The Neumann gap of a decomino

· · · A ·
B C D E F
G H I J ·

With ∂ψ/∂n = 0 on the boundary of these 10 unit squares, the continuum −∇² has λ₁ = 0. Bound λ₂. Where is its eigenfunction steepest?

Bounds are rounded outwards (lower ones down, upper ones up). Widths come from the printed bounds.

Let m be the mean of ψ on a square. Over adjacent pairs, Σ(m − m′)² ≤ ∫|∇ψ|², and the variance within the squares is at most ∫|∇ψ|²/π². Adding the variances between and within them gives 1/λ₂ ≤ 1/a + 1/π², where a is the gap of the squares' graph Laplacian.

Dropping GH, HI and IJ leaves a tree. Join every pair of squares by its path. By Cauchy–Schwarz, 10/a is at most the largest total length of the paths through one link.

link | smaller side | sizes | each side's summed distances to it | total length
CD | BCGH | 4, 6 | 4, 8 | 4×6 + 6×4 + 4×8 = 80
DE | AEFJ | 4, 6 | 3, 9 | 4×6 + 6×3 + 4×9 = 78
BC | BG | 2, 8 | 1, 15 | 2×8 + 8×1 + 2×15 = 54
BG | G | 1, 9 | 0, 23 | 9 + 23 = 32
AE | A | 1, 9 | 0, 17 | 9 + 17 = 26
CH | H | 1, 9 | 0, 17 | 9 + 17 = 26
EF | F | 1, 9 | 0, 17 | 9 + 17 = 26
EJ | J | 1, 9 | 0, 17 | 9 + 17 = 26
DI | I | 1, 9 | 0, 15 | 9 + 15 = 24

So a ≥ 1/8 and λ₂ ≥ 0.123. The full Laplacian has the diagonal (1, 2, 3, 3, 4, 1, 2, 3, 3, 2). With 0.358 taken off it, the pivots are 0.642, 1.64, 2.03, 2.15, 1.62, 0.024, 0.494, −6.01, 5.16, 0.034. Only H's is negative, so a > 0.358 and λ₂ ≥ 0.345. From above, try a bilinear ψ with these corner values:

  ·   ·   ·  21  20   ·
−22 −18  −6  13  20  22
−22 −18  −6   7  16  23
−22 −18  −7   6  11   ·

Summed from A to J, ∫|∇ψ|² = (214 + 96 + 864 + 1626 + 538 + 160 + 96 + 796 + 1020 + 364)/6 = 2887/3, ∫ψ² = (12412 + 14448 + 5616 + 948 + 7324 + 14836 + 14448 + 5800 + 510 + 3778)/36 = 20030/9 and ∫ψ = 1/2. Without its mean, ψ gives λ₂ ≤ 0.433. On triangles of diameter h, Crouzeix–Raviart elements with Liu's correction, and conforming linear ones, give these lower and upper bounds:

h | edges | lower | upper | width/upper | time
1 | 68 | 0.373 | 0.431 | 13% | 7 ms
1/2 | 256 | 0.391 | 0.412 | 5.1% | 10 ms
1/4 | 992 | 0.3977 | 0.4053 | 1.9% | 30 ms
1/8 | 3904 | 0.4000 | 0.4029 | 0.72% | 0.1 s (also bounding λ₃ to λ₆)

As the last mesh also gives λ₃ ≥ 1.33, the level is simple. An accurate trial state spends these percentages of its kinetic energy in each square, uncertified:

 ·  ·  ·  4  ·
 3 14 25 14  3
 2 12 16  7  ·

D, E and I take 55% of it, on 30% of the area.